How low can the lattice energy of rigid-ion BaMgO₂ be, over all crystal structures?

Ions are modelled as classical hard spheres with central point charges: Ba²⁺ of radius 1.4 Å, Mg²⁺ of radius 0.7 Å and O²⁻ of radius 1.4 Å. Two ions that don't overlap have the energy Z_i Z_j/r, with r in Å, so the unit is e²/(4πε₀ Å), about 14.4 eV. The radii only define a model, which needn't reproduce a real compound. Bound E₀, the infimum of the Ewald energy per formula unit over all periodic arrangements with the composition BaMgO₂, at any density and with any cell.

Bounds are rounded outwards (lower ones down, upper ones up), and the separate crystals' energies up. Gaps come from the printed bounds, as does the final percentage saved, which is rounded up.

Onsager spreads each charge over its ion's surface. By Newton's theorem no pair energy changes, and the total with the self-energies Z²/(2R) is a nonnegative field energy. So E₀ ≥ −(4/1.4 + 4/0.7 + 8/1.4)/2 ≈ −(2.8571 + 5.7143 + 5.7143)/2 ≥ −7.15. Shells of like sign may overlap, since that only lowers their repulsion. So the cations' shells can grow by δ if the anions' shrink by δ. The best δ solves 4/(1.4 + δ)² + 4/(0.7 + δ)² = 8/(1.4 − δ)², and δ = 0.24 gives E₀ ≥ −(4/1.64 + 4/0.94 + 8/1.16)/2 ≈ −(2.439 + 4.2553 + 6.8966)/2 ≥ −6.796.

The contact distances are Ba–Ba 2.8, Ba–Mg 2.1, Ba–O 2.8, Mg–Mg 1.4, Mg–O 2.1, O–O 2.8, and the radius ratios are 1.00 and 0.50. Each structure type (or its antitype) below has its free parameters tuned within a range and is shrunk until ions touch. Only the nearest shells are listed.
type | O around Ba | O around Mg | touching, to 0.5% | volume (Å³) | E, at most
α-NaFeO₂ (c/a = 5.86) | 6 at 2.80, 2 at 4.22 | 6 at 2.15, 6 at 3.88 | Ba–O | 57.0 | −5.440
chalcopyrite (c/a = 1.5) | 4 at 2.80, 4 at 3.93 | 4 at 2.19, 4 at 4.30 | Ba–O | 87.7 | −5.338
γ-LiFeO₂ (c/a = 1.8) | 4 at 2.80, 2 at 2.88 | 2 at 2.11, 4 at 2.80 | Ba–O, Mg–O | 76.7 | −5.320
The first is R-3m (hexagonal axes) with a = 3.231 and c/a = 5.859, Ba at (0, 0, 0), Mg at (0, 0, 1/2), O at (0, 0, 0.223). Separate crystals, BaO (CsCl type, −2.518) + MgO (rock salt type, −3.328), give −5.846, which is lower.
The α-NaFeO₂ type lies 1.356 above the better smearing bound. Overlapping shells account (from unrounded values) for 0.1% (Ba–Ba), and field energy for the rest.

More generally, replace each pair energy by a smooth h_ij(r) that is no larger beyond contact. If the matrix of Fourier transforms ĥ_ij(k) is positive semidefinite, the sum of h over all pairs and self-pairs is a sum of squares over k, so E₀ ≥ −[h_BaBa(0) + h_MgMg(0) + 2h_OO(0)]/2. A semidefinite program takes h_ij as a Gaussian-smoothed pair energy plus a polynomial in r² times a Gaussian, and interval arithmetic verifies it. Its dual is the relaxed optimum, a set of neighbour shells (uncertified, and counted only above 0.02 neighbours) that no crystal need have. Gaps are relative to the best lattice energy found.
method | O touching Ba | O touching Mg | h_BaBa(0), h_MgMg(0), h_OO(0) | lower bound | gap | seconds (per Gaussian width)
ionic radii | – | – | 2.857, 5.714, 2.857 | −7.15 | 22% | –
shifted radii | – | – | 2.4390, 4.2553, 3.4483 | −6.796 | 16% | –
degree 3 | 6.7 | 11 | 2.297, 4.131, 3.090 | −6.304 | 7.8% | 0.4
degree 7 | 5.65 | 9.12 | 2.183, 3.746, 3.133 | −6.098 | 4.3% | 0.7
degree 15 | 5.66 | 9.02 | 2.185, 3.755, 3.112 | −6.082 | 4.0% | 1.3
degree 23 | 5.67 | 9.01 | 2.185, 3.753, 3.112 | −6.081 | 4.0% | 2.2
So −6.081 ≤ E₀ ≤ −5.846.

nearest shells | relaxed optimum | α-NaFeO₂ type
Ba around Ba | 1.76 at 5.48, 12.2 at 6.52 | 6 at 3.23, 6 at 5.60
Mg around Ba | 5.89 at 3.33, 7.71 at 4.65 | 6 at 3.66, 6 at 4.89
O around Ba | 5.67 at 2.80, 15 at 4.91 | 6 at 2.80, 2 at 4.22
Mg around Mg | 6.87 at 2.47, 12.3 at 3.86 | 6 at 3.23, 6 at 5.60
O around Mg | 9.01 at 2.10, 24.9 at 4.07 | 6 at 2.15, 6 at 3.88
O around O | 10.8 at 2.98, 9.42 at 4.31 | 3 at 2.83, 6 at 3.23
Without the hard cores between like charges, the gap grows by less than a hundredth of itself.

So forming BaMgO₂ from the separate crystals above can save at most 4.1% of their lattice energy.